# A lower bound from local energies: one C–Cl σ bond and two lone pairs of chlorobenzene with its Cl–C2 bond stretched to 2.25 Å

Chlorobenzene (C₆H₅Cl, SMILES Clc1ccccc1, with its heavy atoms numbered from the left), with its Cl–C2 bond stretched from 1.73 to 2.25 Å. It lies in the yz plane. We keep 6 electrons in 4 atom-centred combinations of RHF/6-31G orbitals, and freeze the other 52. They are 1 = p(Cl→C2), 2 = sp(C2→Cl), 3 = py(Cl), 4 = px(Cl). Only the Coulomb integrals (pp|qq) and the larger exchange integrals (pq|pq) are kept, and the mean field of the others is included in h.

H = Σ h_pq E_pq + ½ Σ (pq|rs) (E_pq E_rs − δ_qr E_ps), where E_pq = a†_p↑ a_q↑ + a†_p↓ a_q↓. It is defined by these rounded integrals, in units of 5 millihartree, with h_pq = h_qp and (pq|rs) = (qp|rs) = (rs|pq). Any others are zero.
h11 = −543, h22 = −351, h33 = −526, h44 = −526, h12 = −35
(11|11) = 111, (11|22) = 64, (11|33) = 95, (11|44) = 95, (22|22) = 139, (22|33) = 52, (22|44) = 51, (33|33) = 104, (33|44) = 93, (44|44) = 104
(13|13) = 7, (14|14) = 7, (34|34) = 6

Proved bounds are rounded outwards, and the gaps between them come from the printed numbers. Means, estimates and other approximate numbers below are rounded one at a time, so a list of them can miss its exact total in the last digit, and one that shows as zero may just be small. The bounds and gains that are used to compare choices come from unrounded coefficients, so a proof with rounded ones can differ from them. Choices that are combined are tuned again together, so their gains do not simply add.

The aim is to bound the lowest energy E with three up and three down electrons from below, using only a guess at the sizes of the ground state's amplitudes.

## A trial state

For an upper bound use a Gutzwiller state ψ. Start from the determinant with these molecular orbitals, given as unnormalized combinations of orbitals 1 to 4:
two electrons in each of (20, 13, 0, 0), (0, 0, 1, 0) and (0, 0, 0, 1)
Expand it in occupations of the original orbitals, and multiply each term by g_p for every doubly occupied p, with g = (0.7, 0.7, 1, 1).
Let z1 be the number of electrons in orbital 1 minus one, m1 its up electrons minus its down electrons, and so on. Summing exactly over the determinants of ψ gives, after rounding,
⟨z⟩ ≈ (0.28, −0.28, 1.00, 1.00)
⟨z²⟩ ≈ (0.41, 0.41, 1.00, 1.00)
The off-diagonal elements of h contribute −63.70 to its energy and the rest of H −1782.25, both rounded up, so E ≤ −1845.95.

## One square for each pair of determinants

Choose any positive number u_I for each determinant I. If H connects I and J by the element t, take the vector v = u_J |I⟩ ± u_I |J⟩, with the sign of t. The nonnegative operator |t| v v†/(u_I u_J) has that same element, and has |t| u_J/u_I and |t| u_I/u_J on its diagonal. Subtracting one of these for every such pair leaves a diagonal operator, with the values
e_I = H_II − Σ_J |H_IJ| u_J/u_I, summed over J ≠ I.
So E is at least the lowest of these local energies, which is Barta's inequality. The off-diagonal elements of H are the h_pq, for an electron that moves between p and q, and the exchange integrals (pq|pq), for two opposite spins that change places or a pair that moves. Measure the local energies from −1794, the lowest H_II, and write a determinant by what each orbital holds.

Taking every u = 1 gives Gershgorin's bound.

The lowest local energies are those of these determinants, and of any with the same sum:
|↑↓22⟩: 0 − 2·35 = −70
|2↑↓2⟩: 5 − 35 = −30
|2022⟩: 15 − 2·35 = −55
So E ≥ −1794 − 70 = −1864. The mean local energy, weighted by u², is about 28.88.
That mean is the energy of u itself when the signs are ignored, so no choice of u can give a bound above it.

## Improving the guess

Raising u for a determinant raises its own local energy and lowers its neighbours'. So u should grow where the local energy is lowest. Take u to be a product of factors g^f, like a Jastrow factor, where each f is a simple function of the occupations. These are the families to try:
- each orbital's charge: z1, z2, z3, z4
- Gutzwiller factors: z1², z2², z3², z4²
- spins across the strong hops: m1 m2
- charges across the strong hops: z1 z2
- both ends of a strong hop charged: z1² z2²
- other pairs of charges: z1 z3, z1 z4, z2 z3, z3 z4
- other coupled spins: m1 m3, m1 m4, m3 m4
A family is promising if it accounts for much of the variation in the local energy. So each round shows the share of its variance, weighted by u², that a least-squares fit gains from the family. But the bound depends only on the lowest local energies, so a family helps only if it tells those determinants from their neighbours. The last column is the lowest local energy with that family added, when all the g are tuned to make it highest (computed, not proved). We take the best by that column, for up to four rounds. After each choice we tune the g with a preference for values near 1, round them, and then adjust them in steps of 0.01 to raise the bound. That preference, as well as the rounding, can leave the bound below the value in the table.

## Round 1

| family | share of the variance | lowest local energy |
| --- | --- | --- |
| each orbital's charge | 90% | −70.0 |
| Gutzwiller factors | 72% | −62.9 |
| spins across the strong hops | 28% | −62.9 |
| charges across the strong hops | 46% | −62.9 |
| both ends of a strong hop charged | 26% | −62.9 |
| other pairs of charges | 71% | −70.0 |
| other coupled spins | 41% | −70.0 |

Take Gutzwiller factors. Tuning, rounding and adjusting the g gives
u = 0.95^(z1²) · 0.95^(z2²)

The lowest local energies are those of these determinants, and of any with the same sum, where the ratios are shown rounded:
|↑↓22⟩: 0 − 70·0.9025 ≈ −63.18
|2↑↓2⟩: 5 − 35·1.00 ≈ −30.00
|2022⟩: 15 − 70·1.108 ≈ −62.56
So E ≥ −1794 − 63.18 = −1857.18. The mean local energy, weighted by u², is about 25.86.

## Round 2

| family | share of the variance | lowest local energy |
| --- | --- | --- |
| each orbital's charge | 29% | −52.0 |
| spins across the strong hops | 0% | −62.9 |
| charges across the strong hops | 23% | −62.9 |
| both ends of a strong hop charged | 0% | −62.9 |
| other pairs of charges | 26% | −52.0 |
| other coupled spins | 0% | −62.9 |

Take each orbital's charge. Tuning, rounding and adjusting the g gives
u = 0.83^(z1²) · 0.83^(z2²) · 0.85^(z1) · 0.56^(z2) · 1.44^(z3) · 1.44^(z4)

The lowest local energies are those of these determinants, and of any with the same sum, where the ratios are shown rounded:
|↑↓22⟩: 0 − 35·1.04565 − 35·0.45386 ≈ −52.48
|2022⟩: 15 − 70·0.9563 ≈ −51.94
|0222⟩: 107 − 70·2.2033 − 14·0.3484 ≈ −52.11
So E ≥ −1794 − 52.49 = −1846.49. The mean local energy, weighted by u², is about −32.98.

## Round 3

| family | share of the variance | lowest local energy |
| --- | --- | --- |
| spins across the strong hops | 1% | −52.0 |
| charges across the strong hops | 1% | −52.0 |
| both ends of a strong hop charged | 1% | −52.0 |
| other pairs of charges | 1% | −52.0 |
| other coupled spins | 1% | −52.0 |

None of these beats the previous table's best by more than 2 millihartree, so stop.

## Where the slack is

The bound is about 0.54 below the upper bound. In ψ the squares account for 0.32 of that, and local energies above the lowest for 0.22. A perfect u would give about −1846.02 (computed, not proved), which is the lowest energy if every off-diagonal element of H is made negative. That is E itself, to these digits, so the fermions' signs cost nothing here.

## Result

So −1846.49 ≤ E ≤ −1845.95 is proved for this Hamiltonian. The window is 0.54 wide (about 2.7 millihartree). Diagonalizing in floating point gives E ≈ −1846.02, which isn't part of the proof.

# The same method for 8 electrons in 6 orbitals of nitrosamine

Nitrosamine (H₂N₂O, SMILES NN=O, with its heavy atoms numbered from the left). Bond lengths in Å: N1–N2 1.31; N2–O 1.22. We keep 8 electrons in 6 atom-centred combinations of RHF/6-31G* orbitals, and freeze the other 16. They are 1 = sp(N1→N2), 2 = sp(N2→N1), 3 = sp(O), 4 = p(N2), 5 = p(O), 6 = p(N1). Only the Coulomb integrals (pp|qq) and the larger exchange integrals (pq|pq) are kept, and the mean field of the others is included in h. Off-diagonal elements of h that are smaller than 30 millihartree are dropped.

H = Σ h_pq E_pq + ½ Σ (pq|rs) (E_pq E_rs − δ_qr E_ps), where E_pq = a†_p↑ a_q↑ + a†_p↓ a_q↓. It is defined by these rounded integrals, in units of 5 millihartree, with h_pq = h_qp and (pq|rs) = (qp|rs) = (rs|pq). Any others are zero.
h11 = −736, h22 = −757, h33 = −803, h44 = −688, h55 = −726, h66 = −631, h12 = −116, h23 = 9, h45 = −33, h46 = −28
(11|11) = 187, (11|22) = 117, (11|33) = 50, (11|44) = 88, (11|55) = 55, (11|66) = 138, (22|22) = 195, (22|33) = 66, (22|44) = 149, (22|55) = 75, (22|66) = 86, (33|33) = 173, (33|44) = 67, (33|55) = 149, (33|66) = 43, (44|44) = 152, (44|55) = 78, (44|66) = 71, (55|55) = 160, (55|66) = 47, (66|66) = 136
(16|16) = 14, (24|24) = 15, (35|35) = 25

The aim is to bound the lowest energy E with four up and four down electrons from below, using only a guess at the sizes of the ground state's amplitudes.

## A trial state

For an upper bound use a Gutzwiller state ψ. Start from the determinant with these molecular orbitals, given as unnormalized combinations of orbitals 1 to 6:
two electrons in each of (25, 22, 0, 0, 0, 0), (1, −1, 50, 0, 0, 0), (0, 0, 0, 22, 50, −1) and (0, 0, 0, 12, −5, 50)
Expand it in occupations of the original orbitals, and multiply each term by g_p for every doubly occupied p, with g = (0.8, 0.95, 1, 0.85, 0.45, 0.55).
Summing exactly over the determinants of ψ gives, after rounding,
⟨z⟩ ≈ (0.04, −0.04, 1.00, −0.12, 0.35, 0.77)
⟨z²⟩ ≈ (0.43, 0.43, 1.00, 0.38, 0.42, 0.77)
The off-diagonal elements of h contribute −310.309 to its energy and the rest of H −3375.366, both rounded up, so E ≤ −3685.67.

## One square for each pair of determinants

The off-diagonal elements of H are the h_pq, for an electron that moves between p and q, and the exchange integrals (pq|pq), for two opposite spins that change places or a pair that moves. Measure the local energies from −3438, the lowest H_II, and write a determinant by what each orbital holds.

Taking every u = 1 gives Gershgorin's bound.

The lowest local energies are those of these determinants, and of any with the same sum:
|↑↓2↓↑2⟩: 0 − 2·116 − 2·33 − 28 − 9 = −335
|↑↓2↑↓2⟩: 15 − 2·116 − 2·33 − 28 − 15 − 9 = −335
|↑↓2022⟩: 43 − 2·116 − 2·33 − 2·28 − 9 = −320
So E ≥ −3438 − 335 = −3773. The mean local energy, weighted by u², is about −1.09.

## Improving the guess

Take u to be a product of factors g^f, like a Jastrow factor, where each f is a simple function of the occupations. These are the families to try:
- each orbital's charge: z1, z2, z3, z4, z5, z6
- Gutzwiller factors: z1², z2², z3², z4², z5², z6²
- spins across the strong hops: m1 m2
- charges across the strong hops: z1 z2
- both ends of a strong hop charged: z1² z2²
- other pairs of charges: z1 z4, z1 z6, z2 z4, z2 z6, z3 z5, z4 z5
- other coupled spins: m1 m6, m2 m3, m2 m4, m3 m5, m4 m5, m4 m6
The last column is the lowest local energy with that family added, when all the g are tuned to make it highest (computed, not proved).

## Round 1

| family | share of the variance | lowest local energy |
| --- | --- | --- |
| each orbital's charge | 71% | −313.4 |
| Gutzwiller factors | 20% | −302.0 |
| spins across the strong hops | 11% | −318.3 |
| charges across the strong hops | 27% | −320.5 |
| both ends of a strong hop charged | 7% | −318.6 |
| other pairs of charges | 29% | −320.9 |
| other coupled spins | 4% | −321.4 |

Take Gutzwiller factors. Tuning, rounding and adjusting the g gives
u = 1.08^(z1²) · 0.88^(z2²) · 8.06^(z3²) · 0.96^(z4²) · 0.98^(z5²) · 1.43^(z6²)

The lowest local energies are those of these determinants, and of any with the same sum, where the ratios are shown rounded:
|↑↓2↓↑2⟩: 0 − 232·0.95040 − 66·0.94080 − 28·0.67133 − 9·0.10918 ≈ −302.37
|↑↓2↑↓2⟩: 15 − 232·0.95040 − 66·0.94080 − 28·0.67133 − 15·1.00000 − 9·0.10918 ≈ −302.37
|↑↓↑↓22⟩: 97 − 232·0.9504 − 18·7.0928 − 33·0.9796 − 28·0.6713 ≈ −302.29
So E ≥ −3438 − 302.37 = −3740.37. The mean local energy, weighted by u², is about −22.19.

## Round 2

| family | share of the variance | lowest local energy |
| --- | --- | --- |
| each orbital's charge | 62% | −287.5 |
| spins across the strong hops | 5% | −301.7 |
| charges across the strong hops | 26% | −294.3 |
| both ends of a strong hop charged | 1% | −301.7 |
| other pairs of charges | 34% | −275.1 |
| other coupled spins | 4% | −298.0 |

Take other pairs of charges. Tuning, rounding and adjusting the g gives
u = 1.01^(z1²) · 0.9^(z2²) · 6.71^(z3²) · 0.6^(z4²) · 0.55^(z5²) · 1.13^(z6²) · 1.58^(z1 z4) · 1.42^(z1 z6) · 1.34^(z2 z4) · 1.42^(z2 z6) · 1.53^(z3 z5) · 0.49^(z4 z5)

The lowest local energies are those of these determinants, and of any with the same sum, where the ratios are shown rounded:
|↑↓2↑↓2⟩: 15 − 232·0.9090 − 33·1.0304 − 15·1.0000 − 28·0.5310 − 33·0.4402 − 9·0.1905 ≈ −276.00
|↑↓2022⟩: 43 − 116·1.07181 − 116·0.77092 − 66·0.97049 − 56·0.72271 − 9·0.09290 ≈ −276.12
|↑↓↑22↓⟩: 169 − 116·1.0718 − 28·3.8435 − 116·0.7709 − 9·6.8953 − 9·5.2891 − 14·1.0000 ≈ −276.03
So E ≥ −3438 − 276.12 = −3714.12. The mean local energy, weighted by u², is about 233.07.

## Round 3

| family | share of the variance | lowest local energy |
| --- | --- | --- |
| each orbital's charge | 6% | −256.9 |
| spins across the strong hops | 1% | −274.5 |
| charges across the strong hops | 4% | −273.5 |
| both ends of a strong hop charged | 0% | −274.5 |
| other coupled spins | 1% | −272.2 |

Take each orbital's charge. Tuning, rounding and adjusting the g gives
u = 0.9^(z1²) · 0.94^(z2²) · 2.72^(z3²) · 0.74^(z4²) · 0.55^(z5²) · 1.01^(z6²) · 1.5^(z1 z4) · 1.12^(z1 z6) · 1.38^(z2 z4) · 1.37^(z2 z6) · 1.24^(z3 z5) · 0.64^(z4 z5) · 0.68^(z1) · 0.56^(z2) · 2.64^(z3) · 0.79^(z4) · 1.06^(z5) · 1.2^(z6)

The lowest local energies are those of these determinants, and of any with the same sum, where the ratios are shown rounded:
|2022↑↓⟩: 35 − 232·0.895564 − 28·1.559298 − 33·1.137678 − 15·0.223326 − 18·0.114490 ≈ −259.39
|202↑↓2⟩: 83 − 232·1.1907 − 33·0.9734 − 28·0.6413 − 33·0.4155 − 18·0.1137 ≈ −259.08
|202022⟩: 152 − 232·1.29427 − 66·1.02730 − 56·0.74953 − 18·0.06642 ≈ −259.24
So E ≥ −3438 − 259.39 = −3697.39. The mean local energy, weighted by u², is about −176.08.

## Round 4

| family | share of the variance | lowest local energy |
| --- | --- | --- |
| spins across the strong hops | 48% | −256.7 |
| charges across the strong hops | 1% | −256.5 |
| both ends of a strong hop charged | 2% | −256.6 |
| other coupled spins | 39% | −252.8 |

Take other coupled spins. Tuning, rounding and adjusting the g gives
u = 0.95^(z1²) · 0.9^(z2²) · 2.56^(z3²) · 1.49^(z4²) · 0.63^(z5²) · 0.83^(z6²) · 1.47^(z1 z4) · 1.17^(z1 z6) · 1.35^(z2 z4) · 1.42^(z2 z6) · 1.12^(z3 z5) · 0.55^(z4 z5) · 0.65^(z1) · 0.53^(z2) · 2.56^(z3) · 0.83^(z4) · 1.2^(z5) · 1.12^(z6) · 1.01^(m1 m6) · 1.01^(m2 m3) · 1.02^(m2 m4) · 1.07^(m3 m5) · 0.37^(m4 m5) · 0.61^(m4 m6)

The lowest local energies are those of these determinants, and of any with the same sum, where the ratios are shown rounded:
|↑↓2↓2↑⟩: 29 − 116·1.017846 − 116·0.676717 − 28·1.796594 − 33·0.873482 − 28·0.298466 − 9·0.063712 ≈ −255.63
|022↑↓2⟩: 80 − 116·1.20551 − 116·1.15869 − 33·1.11345 − 33·0.35815 − 28·0.37246 − 14·0.16704 ≈ −255.58
|022022⟩: 82 − 232·1.0854 − 66·0.8981 − 56·0.4088 − 15·0.1703 − 14·0.0773 ≈ −255.62
So E ≥ −3438 − 255.63 = −3693.63. The mean local energy, weighted by u², is about −198.61.

## Where the slack is

The bound is about 7.96 below the upper bound. In ψ the squares account for 4.50 of that, and local energies above the lowest for 3.46. A perfect u would give about −3688.47 (computed, not proved), which is the lowest energy if every off-diagonal element of H is made negative. The rest of the way to E is the price of ignoring the signs, which can't all be favourable around every loop of moves.

## Result

So −3693.63 ≤ E ≤ −3685.67 is proved for this Hamiltonian. The window is 7.96 wide (about 40 millihartree). Diagonalizing in floating point gives E ≈ −3688.43, which isn't part of the proof.

# The same method for 8 electrons in 7 orbitals of maleimide with its N–H10 bond stretched to 2.15 Å

Maleimide (C₄H₃NO₂, SMILES O=C1C=CC(=O)N1, with its heavy atoms numbered from the left), with its N–H10 bond stretched from 1.01 to 2.15 Å. Bond lengths in Å: O1–C2, C5–O6 1.20. We keep 8 electrons in 7 atom-centred combinations of RHF/6-31G orbitals, and freeze the other 42. They are 1 = sp(N→H10), 2 = s(H10), 3 = p(O1), 4 = p(C2), 5 = p(C5), 6 = p(O6), 7 = p(N). Only the Coulomb integrals (pp|qq) and the larger exchange integrals (pq|pq) are kept, and the mean field of the others is included in h. Off-diagonal elements of h that are smaller than 30 millihartree are dropped.

H = Σ h_pq E_pq + ½ Σ (pq|rs) (E_pq E_rs − δ_qr E_ps), where E_pq = a†_p↑ a_q↑ + a†_p↓ a_q↓. It is defined by these rounded integrals, in units of 10 millihartree, with h_pq = h_qp and (pq|rs) = (qp|rs) = (rs|pq). Any others are zero.
h11 = −333, h22 = −202, h33 = −219, h44 = −229, h55 = −229, h66 = −219, h77 = −310, h12 = −14, h34 = −18, h47 = −13, h56 = −18, h57 = −13
(11|11) = 80, (11|22) = 32, (11|33) = 22, (11|44) = 30, (11|55) = 30, (11|66) = 22, (11|77) = 65, (22|22) = 59, (22|33) = 16, (22|44) = 18, (22|55) = 18, (22|66) = 16, (22|77) = 27, (33|33) = 81, (33|44) = 37, (33|55) = 15, (33|66) = 12, (33|77) = 22, (44|44) = 64, (44|55) = 22, (44|66) = 15, (44|77) = 33, (55|55) = 64, (55|66) = 37, (55|77) = 33, (66|66) = 81, (66|77) = 22, (77|77) = 71
(17|17) = 8

The aim is to bound the lowest energy E with four up and four down electrons from below, using only a guess at the sizes of the ground state's amplitudes.

## A trial state

For an upper bound use a Gutzwiller state ψ. Start from the determinant with these molecular orbitals, given as unnormalized combinations of orbitals 1 to 7:
two electrons in each of (5, 3, 0, 0, 0, 0, 0), (0, 0, 50, 22, −1, 1, −1), (0, 0, 1, −1, 22, 50, −1) and (0, 0, −2, 5, 5, −2, 25)
Expand it in occupations of the original orbitals, and multiply each term by g_p for every doubly occupied p, with g = (0.55, 0.55, 0.45, 0.95, 0.95, 0.45, 0.7).
Summing exactly over the determinants of ψ gives, after rounding,
⟨z⟩ ≈ (0.25, −0.25, 0.29, −0.18, −0.18, 0.29, 0.77)
⟨z²⟩ ≈ (0.32, 0.32, 0.39, 0.39, 0.39, 0.39, 0.78)
The off-diagonal elements of h contribute −103.64 to its energy and the rest of H −1215.96, both rounded up, so E ≤ −1319.60.

## One square for each pair of determinants

The off-diagonal elements of H are the h_pq, for an electron that moves between p and q, and the exchange integrals (pq|pq), for two opposite spins that change places or a pair that moves. Measure the local energies from −1257, the lowest H_II, and write a determinant by what each orbital holds.

Taking every u = 1 gives Gershgorin's bound.

The lowest local energies are those of these determinants, and of any with the same sum:
|2↑↓↑↑↓↓⟩: 0 − 4·18 − 4·13 − 14 = −138
|2↑↑↓↑↓↓⟩: 0 − 4·18 − 2·13 − 14 = −112
|↑↓20↑↓2⟩: 27 − 4·18 − 3·13 − 2·14 = −112
So E ≥ −1257 − 138 = −1395. The mean local energy, weighted by u², is about 2.63.

## Improving the guess

Take u to be a product of factors g^f, like a Jastrow factor, where each f is a simple function of the occupations. These are the families to try:
- each orbital's charge: z1, z2, z3, z4, z5, z6, z7
- Gutzwiller factors: z1², z2², z3², z4², z5², z6², z7²
- spins across the strong hops: m1 m2, m3 m4, m4 m7, m5 m6, m5 m7
- charges across the strong hops: z1 z2, z3 z4, z4 z7, z5 z6, z5 z7
- both ends of a strong hop charged: z1² z2², z3² z4², z4² z7², z5² z6², z5² z7²
- other pairs of charges: z1 z3, z1 z4, z1 z5, z1 z6, z1 z7, z2 z7, z3 z7
- other coupled spins: m1 m7
The last column is the lowest local energy with that family added, when all the g are tuned to make it highest (computed, not proved).

## Round 1

| family | share of the variance | lowest local energy |
| --- | --- | --- |
| each orbital's charge | 27% | −128.8 |
| Gutzwiller factors | 33% | −117.4 |
| spins across the strong hops | 14% | −113.5 |
| charges across the strong hops | 26% | −124.7 |
| both ends of a strong hop charged | 17% | −125.0 |
| other pairs of charges | 32% | −138.0 |
| other coupled spins | 0% | −133.5 |

Take spins across the strong hops. Tuning, rounding and adjusting the g gives
u = 0.85^(m1 m2) · 0.85^(m4 m7) · 1.01^(m5 m6) · 0.85^(m5 m7)

The lowest local energies are those of these determinants, and of any with the same sum, where the ratios are shown rounded:
|2↑↑↓↑↓↓⟩: 0 − 36·1.176 − 36·0.859 − 26·1.010 − 14·1.000 ≈ −113.52
|↑↓20022⟩: 43 − 52·1.1765 − 36·1.0000 − 36·0.9901 − 28·0.8500 ≈ −113.62
|2020022⟩: 52 − 80·1.1765 − 36·1.0000 − 36·0.9901 ≈ −113.76
So E ≥ −1257 − 113.77 = −1370.77. The mean local energy, weighted by u², is about −0.52.

## Round 2

| family | share of the variance | lowest local energy |
| --- | --- | --- |
| each orbital's charge | 28% | −90.6 |
| Gutzwiller factors | 26% | −99.2 |
| charges across the strong hops | 28% | −94.0 |
| both ends of a strong hop charged | 14% | −94.9 |
| other pairs of charges | 32% | −96.7 |
| other coupled spins | 0% | −113.3 |

Take each orbital's charge. Tuning, rounding and adjusting the g gives
u = 0.64^(m1 m2) · 0.79^(m3 m4) · 0.85^(m4 m7) · 0.79^(m5 m6) · 0.85^(m5 m7) · 1.35^(z1) · 0.88^(z2) · 1.1^(z3) · 0.81^(z4) · 0.81^(z5) · 1.1^(z6) · 1.05^(z7)

The lowest local energies are those of these determinants, and of any with the same sum, where the ratios are shown rounded:
|2↑↑↓↑↓↓⟩: 0 − 18·1.26216 − 18·0.91191 − 13·1.02407 − 18·0.68439 − 14·0.65185 − 18·0.49447 − 13·0.60943 ≈ −90.71
|↑↓20022⟩: 43 − 72·0.9321 − 52·0.9076 − 14·0.9818 − 14·0.4172 ≈ −90.89
|2020022⟩: 52 − 72·0.9321 − 52·0.9076 − 28·1.0185 ≈ −90.82
So E ≥ −1257 − 90.9 = −1347.9. The mean local energy, weighted by u², is about −24.13.

## Round 3

| family | share of the variance | lowest local energy |
| --- | --- | --- |
| Gutzwiller factors | 16% | −83.6 |
| charges across the strong hops | 39% | −82.3 |
| both ends of a strong hop charged | 6% | −82.9 |
| other pairs of charges | 17% | −78.8 |
| other coupled spins | 0% | −90.2 |

Take other pairs of charges. Tuning, rounding and adjusting the g gives
u = 0.68^(m1 m2) · 0.67^(m3 m4) · 0.87^(m4 m7) · 0.73^(m5 m6) · 0.85^(m5 m7) · 1.6^(z1) · 0.71^(z2) · 1.01^(z3) · 0.77^(z4) · 0.78^(z5) · 1.14^(z6) · 1.25^(z7) · 0.97^(z1 z3) · 0.9^(z1 z4) · 0.84^(z1 z5) · 0.84^(z1 z6) · 0.55^(z1 z7) · 0.81^(z2 z7) · 1.2^(z3 z7)

The lowest local energies are those of these determinants, and of any with the same sum, where the ratios are shown rounded:
|2↑↓↑↓↑↓⟩: 0 − 18·1.2552 − 18·0.8241 − 18·0.5876 − 13·0.6913 − 13·0.6803 − 18·0.4123 − 14·0.4438 ≈ −79.47
|↑↓02022⟩: 82 − 36·2.3493 − 36·0.9373 − 26·0.8809 − 14·0.9654 − 14·0.4790 ≈ −79.44
|↑↓↓220↑⟩: 97 − 18·2.355 − 13·2.423 − 18·1.702 − 18·1.508 − 13·1.603 − 14·1.379 − 14·0.335 ≈ −79.50
So E ≥ −1257 − 79.51 = −1336.51. The mean local energy, weighted by u², is about −21.09.

## Round 4

| family | share of the variance | lowest local energy |
| --- | --- | --- |
| Gutzwiller factors | 9% | −75.0 |
| charges across the strong hops | 27% | −74.4 |
| both ends of a strong hop charged | 2% | −76.6 |
| other coupled spins | 0% | −78.6 |

Take charges across the strong hops. Tuning, rounding and adjusting the g gives
u = 0.46^(m1 m2) · 0.62^(m3 m4) · 0.91^(m4 m7) · 0.67^(m5 m6) · 0.82^(m5 m7) · 2.03^(z1) · 0.72^(z2) · 0.78^(z4) · 0.78^(z5) · 1.14^(z7) · 0.7^(z1 z3) · 0.65^(z1 z4) · 0.61^(z1 z5) · 0.65^(z1 z6) · 0.42^(z1 z7) · 0.85^(z2 z7) · 1.51^(z3 z7) · 0.72^(z1 z2) · 0.92^(z3 z4) · 1.26^(z4 z7) · 0.96^(z5 z6) · 0.84^(z5 z7)

The lowest local energies are those of these determinants, and of any with the same sum, where the ratios are shown rounded:
|2↑↓↑↑↓↓⟩: 0 − 18·0.8467 − 18·0.7818 − 18·0.4442 − 13·0.5989 − 13·0.5915 − 18·0.4189 − 13·0.3888 − 14·0.3547 − 13·0.3468 ≈ −74.85
|↑↓↑↓022⟩: 27 − 36·0.9388 − 18·1.0354 − 14·0.9484 − 13·0.7394 − 13·0.6123 − 18·0.4386 − 14·0.4304 − 13·0.3563 ≈ −74.84
|↑↓20↑↓2⟩: 27 − 36·0.9658 − 18·1.0652 − 14·0.9585 − 13·0.7039 − 18·0.4573 − 13·0.4733 − 14·0.4258 − 13·0.3825 ≈ −74.83
So E ≥ −1257 − 74.86 = −1331.86. The mean local energy, weighted by u², is about −23.11.

## Where the slack is

The bound is about 12.26 below the upper bound. In ψ the squares account for 5.18 of that, and local energies above the lowest for 7.08. A perfect u would give about −1320.32 (computed, not proved), which is the lowest energy if every off-diagonal element of H is made negative. That is E itself, to these digits, so the fermions' signs cost nothing here.

## Result

So −1331.86 ≤ E ≤ −1319.60 is proved for this Hamiltonian. The window is 12.26 wide (about 123 millihartree). Diagonalizing in floating point gives E ≈ −1320.32, which isn't part of the proof.